Local energies of the spin-½ XYZ J₁–J₂ chain with a field along x

Each site n ∈ ℤ has a spin Sₙ of length ½ (ħ = 1), and

H = Σₙ [−SˣₙSˣₙ₊₁ − 0.5 SʸₙSʸₙ₊₁ − 0.8 SᶻₙSᶻₙ₊₁ − 0.75 SˣₙSˣₙ₊₂ − 0.375 SʸₙSʸₙ₊₂ − 0.6 SᶻₙSᶻₙ₊₂ − 0.25 Sˣₙ].

Bound the ground-state energy per site, e, by Barta's inequality with Jastrow functions.

Bounds are rounded outwards (lower ones down, upper ones and ⟨H⟩ up). Gaps come from the printed bounds.

No off-diagonal element in the z basis is positive. The ground state is then nonnegative, so for any ψ > 0, e is an average of the local energy Hψ/ψ per site over configurations, and at least its minimum.

For ψ = 1 the local energy is −0.69375 on the repeated pattern ↑, −0.54375 on ↑↓, −0.51875 on ↑↑↓ and −0.5625 on ↑↑↑↓, and a search of all patterns finds nothing lower than −0.69375.

For ψ = Πₙ u^(2 SᶻₙSᶻₙ₊₁), lowering Sᶻₙ and lowering Sᶻₙ₊₁ multiplies ψ by u^(−2Sᶻₙ₋₁ − 2Sᶻₙ₊₂); lowering Sᶻₙ and raising Sᶻₙ₊₁, by u^(−2Sᶻₙ₋₁ + 2Sᶻₙ₊₂); lowering Sᶻₙ and lowering Sᶻₙ₊₂, by u^(−2Sᶻₙ₋₁ − 4Sᶻₙ₊₁ − 2Sᶻₙ₊₃); lowering Sᶻₙ and raising Sᶻₙ₊₂, by u^(−2Sᶻₙ₋₁ + 2Sᶻₙ₊₃); lowering Sᶻₙ, by u^(−2Sᶻₙ₋₁ − 2Sᶻₙ₊₁) (with the values before the move).

pattern | local energy | at u = 16/15
↑ | −0.35 − 0.09375u⁻⁴ − 0.25u⁻² | −0.64215
↑↓ | 0.05 − 0.5u² − 0.09375u⁴ | −0.6403
↑↑↓ | −119/480 − (13/48)u² | −0.5561
↑↑↑↓ | −0.5 − 0.03125(u⁻² + u²) | −0.5630

Each piece of the local energy depends on at most five consecutive spins, so a configuration is a path through overlapping words, and the lowest is a cycle. The table shows a few, including the lowest from a search of them all, the pattern ↑, so e ≥ −0.6422.

For ψ = Πₙ u^(2 SᶻₙSᶻₙ₊₁) v^(2 SᶻₙSᶻₙ₊₂), lowering Sᶻₙ and lowering Sᶻₙ₊₁ multiplies ψ by u^(−2Sᶻₙ₋₁ − 2Sᶻₙ₊₂) v^(−2Sᶻₙ₋₂ − 2Sᶻₙ₋₁ − 2Sᶻₙ₊₂ − 2Sᶻₙ₊₃); lowering Sᶻₙ and raising Sᶻₙ₊₁, by u^(−2Sᶻₙ₋₁ + 2Sᶻₙ₊₂) v^(−2Sᶻₙ₋₂ + 2Sᶻₙ₋₁ − 2Sᶻₙ₊₂ + 2Sᶻₙ₊₃); lowering Sᶻₙ and lowering Sᶻₙ₊₂, by u^(−2Sᶻₙ₋₁ − 4Sᶻₙ₊₁ − 2Sᶻₙ₊₃) v^(−2Sᶻₙ₋₂ − 2Sᶻₙ₊₄); lowering Sᶻₙ and raising Sᶻₙ₊₂, by u^(−2Sᶻₙ₋₁ + 2Sᶻₙ₊₃) v^(−2Sᶻₙ₋₂ + 2Sᶻₙ₊₄); lowering Sᶻₙ, by u^(−2Sᶻₙ₋₁ − 2Sᶻₙ₊₁) v^(−2Sᶻₙ₋₂ − 2Sᶻₙ₊₂).

pattern | local energy | at u = 12/11, v = 25/24
↑ | −0.35 − 0.09375u⁻⁴v⁻² − 0.125(u⁻²v⁻⁴ + u⁻²v⁻²) | −0.5970
↑↓ | 0.05 − 0.375u²v⁻⁴ − 0.125u²v⁻² − 0.09375u⁴v⁻² | −0.5885
↑↑↓ | 1/30 − 0.28125v² − (11/48)u² − (1/24)u²v² | −0.5984
↑↑↑↓ | −0.25 − 0.03125(u⁻²v² + u²v²) − (7/64)v⁻² − (9/64)v² | −0.5722

With words of seven spins, the search finds no cycle below the pattern ↑↑↓, so e ≥ −0.5984.

A matrix-product state of bond dimension 16 gives e ≤ −0.56702. Each row below optimizes one factor for every product of z components of its type and of even degree. The factors printed above were simplified, so a row of the same type can do better. A gap is the distance to −0.56702 as a fraction of |e| ≈ 0.56702.

products | factors | e ≥ | gap | some lowest patterns | ⟨H⟩ in ψ | time
pairs, distance ≤ 1 | 1 | −0.642 | 13% | ↑, ↑↓ | −0.5648 | 0.01 s
pairs, distance ≤ 2 | 2 | −0.598 | 5.5% | ↑, ↑↑↓, ↑↓↓ | −0.56641 | 0.01 s
pairs, distance ≤ 3 | 3 | −0.585 | 3.2% | ↑, ↑↓, ↑↑↓↓ | −0.56677 | 0.01 s
pairs, distance ≤ 4 | 4 | −0.5755 | 1.5% | ↑, ↑↓, ↑↑↓↑↓ | −0.56698 | 0.03 s
pairs, distance ≤ 5 | 5 | −0.5728 | 1.0% | ↑, ↑↓, ↑↑↑↓↓↓ | −0.56700 | 0.1 s
pairs, distance ≤ 6 | 6 | −0.5708 | 0.67% | ↑, ↑↑↑↑↓↓↓, ↑↑↓↑↑↓↓ | not computed | 0.5 s
degree ≤ 4, distance ≤ 5 | 15 | −0.5698 | 0.49% | ↑, ↑↓, ↑↓↓ | −0.56701 | 0.3 s
degree ≤ 4, distance ≤ 6 | 26 | −0.5684 | 0.24% | ↑, ↑↑↓↑↓, ↑↑↑↑↑↓ | not computed | 3 s

So local energies and that state give −0.5684 ≤ e ≤ −0.56702. The lower bound comes from the optimized factors of the row “degree ≤ 4, distance ≤ 6”, by a separate certificate that is not printed. For comparison, locally translation-invariant density matrices on six spins give e ≥ −0.56784 (0.1 s), a gap of 0.00082, which is 1.7 times narrower than the 0.00138 of local energies. Altogether, with those density matrices, −0.56784 ≤ e ≤ −0.56702.